The dipole moment μ_y of diketene from density matrices under an energy cap

Diketene, C₄H₄O₂, has the SMILES C=C1CC(=O)O1, whose order numbers its heavy atoms. The conformer taken has these (x, y, z) in Å and their images under x → −x: C1 (0, 0.61, −1.69), C2 (0, 0.30, −0.40), C3 (0, −0.91, 0.50), C4 (0, 0.16, 1.60), O5 (0, 0.23, 2.79), O6 (0, 1.21, 0.68), H on C1 (0, 1.64, −2.02), H on C1 (0, −0.17, −2.44), H on C3 (−0.89, −1.54, 0.48). Ĥ is the Coulomb Hamiltonian of 8 electrons (36 more are frozen) in 8 orbitals: 17a′² 3a″² 18a′² 4a″² of Hartree–Fock (RHF) in cc-pVDZ, and the lowest 4 of the 12 virtual combinations closest to the STO-3G space. Its rounded integrals define a finite-basis problem, not the continuum one. Energies are in mEh, with totals counted from E(RHF) = −303.508 Eh. The Fock levels are 17a′ −529 (31% on O6), 3a″ −520 (53% on O5), 18a′ −457 (59% on O5), 4a″ −373 (50% on C1), 5a″ 235 (60% on C4), 6a″ 261 (46% on C2), 19a′ 427 (39% on C2) and 20a′ 449 (40% on C3). Percentages are uncertified weights of orbitals on atoms and, below, of vectors in excitations i → a of the RHF determinant (only the largest are listed).

ψ is the lowest of 900 ¹A′ states (in Cs), and A is the dipole moment μ_y, Σqy over all charges q, about the centre of nuclear charge (in D). Operators are projected on these states. Enclose ⟨A⟩ in ψ by semidefinite programs over the 580 elements of the one- and two-electron density matrices, given the electron number N, the spin S and an upper bound U on the energy. Bounds are rounded outwards. Widths are taken from the printed bounds; other table entries, intermediate steps and diagnostics use unrounded values.

The one-electron matrix of A has the rounded eigenvalues −1.75, −1.28, −1.07, −0.89, −0.33, 0.05, 0.79, 3.33, and the frozen electrons add 2.10. Filling the unrounded ones from either end with 4 pairs gives A₋ = −7.9 ≤ A ≤ A₊ = 9.8. Shell by shell, RHF gives 2.100 (frozen electrons) − 2×0.534 (17a′) − 2×0.836 (3a″) + 2×0.354 (18a′) − 2×1.267 (4a″) ≈ −2.47. Every state has ⟨O†O⟩ ≥ 0 for O ~ aa (D), a†a† (Q) and a†a (G), and ⟨O†O + OO†⟩ ≥ 0 for aaa (T1) and a†aa (T2). For O ~ a†a that keep its spin and spatial symmetry, the eigenstate ψ also obeys 12 Brillouin equations ⟨[Ĥ, O]⟩ = 0 (B) and, being the lowest, stability, ⟨[O†, [Ĥ, O]]⟩ ≥ 0 (St). So ⟨A⟩ lies between the extremes of A over all density matrices that pass these tests and have ⟨Ĥ⟩ ≤ U; no gap is needed. With U = −40.35, from full CI, verified dual solutions give these intervals, whose widths are in units of 0.0678, the distance from RHF's −2.4653 to the uncertified true −2.3975:
conditions | largest block | seconds | energy ≥ | ⟨A⟩ | width
D and occupations ≤ 2 | 20 | 0.46 | −2636 | [−7.5, 8.9] | 240
DQ | 20 | 0.59 | −95 | [−3.9, −0.2] | 55
DQG | 32 | 1.7 | −43.6 | [−2.77, −1.99] | 12
DQG + B | 32 | 1.5 | −43.6 | [−2.46, −2.30] | 2.4
DQG + T1 + T2 | 256 | 82 | −40.420 | [−2.46, −2.34] | 1.8
DQG + T1 + T2 + B | 256 | 73 | −40.420 | [−2.408, −2.386] | 0.32

B removes 79% of the DQG width. It cannot raise the energy bound, since the relaxed set is closed under orbital rotations. T1 and T2 take the distance from that bound to U from 3.25 to 0.07, for which a square-root law predicts a width of 0.78×√(0.07/3.25) ≈ 0.11; it is 0.12. Keeping occupations between 0 and 2, DQG + B gives [−2.47, −2.26] without D, [−2.47, −2.27] without Q and [−2.9, −0.5] without G.

On states of this N and S, with the squares O†O sorted by O's spin, the DQG certificates read, with rounded multipliers, A + 2.77 ⪰ 0.0586(U − Ĥ) + squares, whose mean in ψ includes 65% from singlet G, 16% from triplet G and 7.2% from triplet Q; and −1.99 − A ⪰ 0.0628(U − Ĥ) + squares, whose mean in ψ includes 65% from singlet G, 14% from triplet G and 7.3% from singlet D. DQG's extreme one-electron density matrices (uncertified) differ most in:
element | of A | at the minimum | in ψ | at the maximum
18a′–20a′ | 1.52 | −0.071 | 0.0001 | 0.073
17a′–20a′ | 0.92 | −0.040 | −0.0004 | 0.039
4a″–6a″ | 0.67 | −0.029 | 0.010 | 0.040
3a″–6a″ | 0.56 | −0.017 | 0.001 | 0.030
The minimum has |⟨[Ĥ, O]⟩| = 98 for the rotation of 18a′ into 20a′, and a violated doublet T2 condition, led by a†(6a″) a(3a″) a(5a″). The maximum has |⟨[Ĥ, O]⟩| = 100 for the rotation of 18a′ into 20a′, and a violated doublet T2 condition, led by a†(6a″) a(3a″) a(5a″).

Looser caps give these intervals, beside the extremes over genuine states under the same cap:
cap U | all ¹A′ states (uncertified) | DQG | DQG + B | DQG + B + St
none | – | [−7.9, 9.8] | [−5.0, 8.3] | [−4.2, 4.8]
0 (RHF) | [−3.7, −0.9] | [−3.8, −0.8] | [−2.63, −1.95] | [−2.63, −1.95]
−39.3 (CISD) | [−2.62, −2.17] | [−2.83, −1.93] | [−2.47, −2.28] | [−2.47, −2.28]
−40.35 (full CI) | [−2.408, −2.387] | [−2.77, −1.99] | [−2.46, −2.30] | [−2.46, −2.30]

Under the RHF and CISD caps, DQG + B gives a narrower interval than perfect knowledge of which density matrices belong to states would. With no cap, B and St leave 51% of DQG's interval, and B alone 75%. The RHF value, −2.4653, is first excluded by DQG + B, and DQG + T1 + T2 + B proves that correlation in this space raises ⟨A⟩ by 0.057 to 0.080 D. ⟨A⟩ is negative, as DQ is the first to prove.